Two proposed lower bounds for three attracting masses, 2, 9 and 9

In the 3D continuum (ħ = 1), three particles with masses 2, 9 and 9 have
H = p₁²/4 + p₂²/18 + p₃²/18 − 1/r₁₂ − 3/r₁₃ − 3/r₂₃.
E is the bottom of the spectrum at zero total momentum, with no exchange symmetry imposed.
Test these claims.
(a) With reduced masses 18/11, 18/11 and 9/2, no pair can lie below its own ground state, so E ≥ −9/11 − 81/11 − 81/4.
(b) E is concave in the inverse masses and couplings, so they may be replaced by their means, 13/54 and 7/3. Hall and Post's bound then gives E ≥ −(9/8)·(7/3)²/(13/54).

Final and intermediate bounds are rounded outwards (lower ones down, upper ones up) unless marked otherwise, with their coefficients rounded in the safe direction. The gap comes from the printed bounds.

1. A trial state. Any state's mean energy bounds E from above. Put r₁₂ = x + y, r₁₃ = x + z, r₂₃ = y + z, with volume r₁₂r₁₃r₂₃ dx dy dz. For the weight exp(−αx − βy − γz), let Π = αβγ. In units of 1/Π³, the overlap (the integral of 1) is 2(α + β + γ)(αβ + αγ + βγ) − 4Π, and the integral of 1/r₁₂ is 2α²β² + (α + β + γ)Π. By parts, ψ = e^(−F) has ⟨p²⟩ = ⟨∇²F⟩/2. Take ψ = exp(−r₁₂/2 − r₁₃ − 3r₂₃).
ψ² has (α, β, γ) = (3, 7, 8), Π = 168 and overlap 2·18·101 − 4·168 = 2964. 1/r₁₂ gives 2·21² + 3024 = 3906, 1/r₁₃ gives 2·24² + 3024 = 4176 and 1/r₂₃ gives 2·56² + 3024 = 9296.
Then p₁² gives (1/2)·3906 + 4176 = 6129, p₂² gives (1/2)·3906 + 3·9296 = 29841 and p₃² gives 4176 + 3·9296 = 32064. The kinetic energy is (1/4)·6129 + (1/18)·29841 + (1/18)·32064 = 59657/12 and the net attraction is 3906 + 3·4176 + 3·9296 = 44322.
Multiplying the exponents by λ gives ⟨H⟩ ≤ 1.6773λ² − 14.953λ. At λ ≈ 4.457, E ≤ −14.953²/(4·1.6773) ≤ −33.32.

2. A bound that holds. Each of these momenta is conjugate to its pair's separation, and is squared using p₁ + p₂ + p₃ = 0:
k₁₂ = 0.9p₁ − p₂/10, k₁₂² = 0.9p₁² + p₂²/10 − 0.09p₃²
k₁₃ = 0.9p₁ − p₃/10, k₁₃² = 0.9p₁² − 0.09p₂² + p₃²/10
k₂₃ = 5p₂/8 − 3p₃/8, k₂₃² = −15p₁²/64 + 5p₂²/8 + 3p₃²/8
The kinetic energy is at least 0.0819k₁₂² + 0.224k₁₃² + 0.108k₂₃², term by term:
p₁²: 0.9·0.0819 + 0.9·0.224 − (15/64)·0.108 ≤ 1/4
p₂²: 0.1·0.0819 − 0.09·0.224 + (5/8)·0.108 ≤ 1/18
p₃²: −0.09·0.0819 + 0.1·0.224 + (3/8)·0.108 ≤ 1/18
As ak² − g/r ≥ −g²/(4a), E ≥ −(1/0.0819 + 9/0.224 + 9/0.108)/4 ≥ −33.94.

3. The claims.
(a) comes to −28.44 (rounded down), and is false: the trial state lies at least 4.88 below it. At zero total momentum the pairs' kinetic energies add up to the total only with the weights (mᵢ + mⱼ)/20, which are 11/20, 11/20 and 9/10.
(b) comes to −25.45 (rounded down), and is false: the trial state lies at least 7.87 below it. Concavity runs the other way: the symmetric system is the mean of the six relabellings of this one, so its energy is at least E.

Result: −33.94 ≤ E ≤ −33.32. The gap is 1.9% of the trial state's total binding, 33.32.